Certified correlations of a spin-(1, ½, 1, ½) Heisenberg strip with four sites, one triangle and one pendant spin per cell

Each cell n ∈ ℤ has spins aₙ, bₙ, cₙ and dₙ of lengths 1, ½, 1 and ½ (ħ = 1), and

H = Σₙ [aₙ·bₙ + bₙ·cₙ + aₙ·cₙ + bₙ·dₙ + cₙ·aₙ₊₁].

Bound the mean of O = cₙ·aₙ₊₁, averaged over n, in every ground state, and then other correlations.

Bounds, including those on probabilities, are rounded outwards (lower ones down, upper ones up). Widths and probabilities come from the printed bounds.

The spectrum of O runs from −2 to 1. A matrix-product state of bond dimension χ = 48 has energy at most U = −3.6661 per cell. A ground state of H is a trial state for H + tΣₙO, so if that operator's energy is at least L(t), then t⟨O⟩ ≥ L(t) − U.

For t = 2, that operator is the sum of the translates of

K = a₁·b₁ + b₁·c₁ + a₁·c₁ + b₁·d₁ + 3 c₁·a₂.

The lowest sectors of K begin at −6.967 for total spin 0, −7.513 for 1 and −6.058 for 2. So ⟨O⟩ ≥ (−7.513 + 3.6661)/2 ≥ −1.924.

For t = −0.5, take

K = a₁·b₁ + b₁·c₁ + a₁·c₁ + b₁·d₁ + 0.5 c₁·a₂.

The lowest sectors of K begin at −2.795 for total spin 0, −3.1681 for 1 and −2.305 for 2. So ⟨O⟩ ≤ (−3.169 + 3.6661)/(−0.5) ≤ −0.994.

Averaged over translations, any state's density matrix on the consecutive sites d₁, a₂, b₂, c₂, d₂, a₃, b₃, c₃, d₃ (written d₁…d₃) has equal marginals on its first and last five spins. Minimizing the energy over all such matrices, at round values of t picked with hindsight from the optimization below, gives:

t | L(t) | ⟨O⟩
−1 | −2.751 | ≤ −0.915
−0.5 | −3.114 | ≤ −1.104
−0.2 | −3.5152 | ≤ −0.754
0.5 | −4.616 | ≥ −1.900
1 | −5.478 | ≥ −1.812
2 | −7.300 | ≥ −1.817

With t optimized for each side, and shown rounded, the interval closes as follows. Each row rests on separate certificates, which are not printed. Widths are fractions of the operator's spectral range.

best cluster tried of each length, by L(0) | L(0) | best t (lower, upper) | ⟨O⟩ | width | time
a₁…a₂ | −3.909 | 2.24, −0.69937 | −1.923 to −1.056 | 29% | 0.4 s
a₁…b₂ | −3.909 | 2.8, −0.6987 | −1.900 to −1.056 | 28% | 0.1 s
a₁…c₂ | −3.831 | 1.47, −0.616 | −1.822 to −1.093 | 24% | 0.3 s
a₁…d₂ | −3.831 | 1.4652, −0.615 | −1.821 to −1.094 | 24% | 0.6 s
d₁…d₃ | −3.812 | 1.31, −0.583 | −1.806 to −1.113 | 23% | 2 s

Without any U, d₁…d₃ allows −2 to 1; with U = −2.37499 (χ = 1), −2 to 0.354; with U = −3.081 (χ = 2), −1.986 to −0.348; with U = −3.553 (χ = 4), −1.874 to −0.936; with U = −3.621 (χ = 8), −1.837 to −1.039.

The same method bounds other means. The last two columns, from the density matrix that gives L(0) and from the trial state, are uncertified.

operator | spectral range | proved on d₁…d₃ | width | at L(0) | trial state
aₙ·bₙ | 1.5 | −0.529 to 0.309 | 56% | −0.046 | −0.128
aₙ·cₙ | 3 | −1.748 to −0.801 | 32% | −1.396 | −1.298
bₙ·dₙ | 1 | −0.75 to −0.483 | 27% | −0.723 | −0.705
cₙ·aₙ₊₁ | 3 | −1.806 to −1.113 | 23% | −1.526 | −1.408
cₙ·dₙ | 1.5 | −0.353 to 0.416 | 51% | 0.104 | 0.106
dₙ·aₙ₊₁ | 1.5 | −0.529 to 0.260 | 53% | −0.113 | −0.135
dₙ·bₙ₊₁ | 1 | −0.279 to 0.231 | 51% | 0.044 | 0.024
bₙ·aₙ₊₁ | 1.5 | −0.289 to 0.391 | 45% | 0.100 | 0.116
dₙ·cₙ₊₁ | 1.5 | −0.416 to 0.323 | 49% | −0.024 | 0.052

These averages over n have consequences. The spins aₙ and bₙ add up to ½ with mean probability 12.7 to 68.6%. The spins bₙ and dₙ are entangled for at least some n, as −0.483 < −0.25, the limit for separable states, and form a singlet with mean probability 73.3 to 100.0%. The spins cₙ and aₙ₊₁ are entangled for at least some n, as −1.113 < −1. The signs of ⟨aₙ·bₙ⟩, ⟨cₙ·dₙ⟩, ⟨dₙ·aₙ₊₁⟩, ⟨dₙ·bₙ₊₁⟩, ⟨bₙ·aₙ₊₁⟩ and ⟨dₙ·cₙ₊₁⟩ stay open.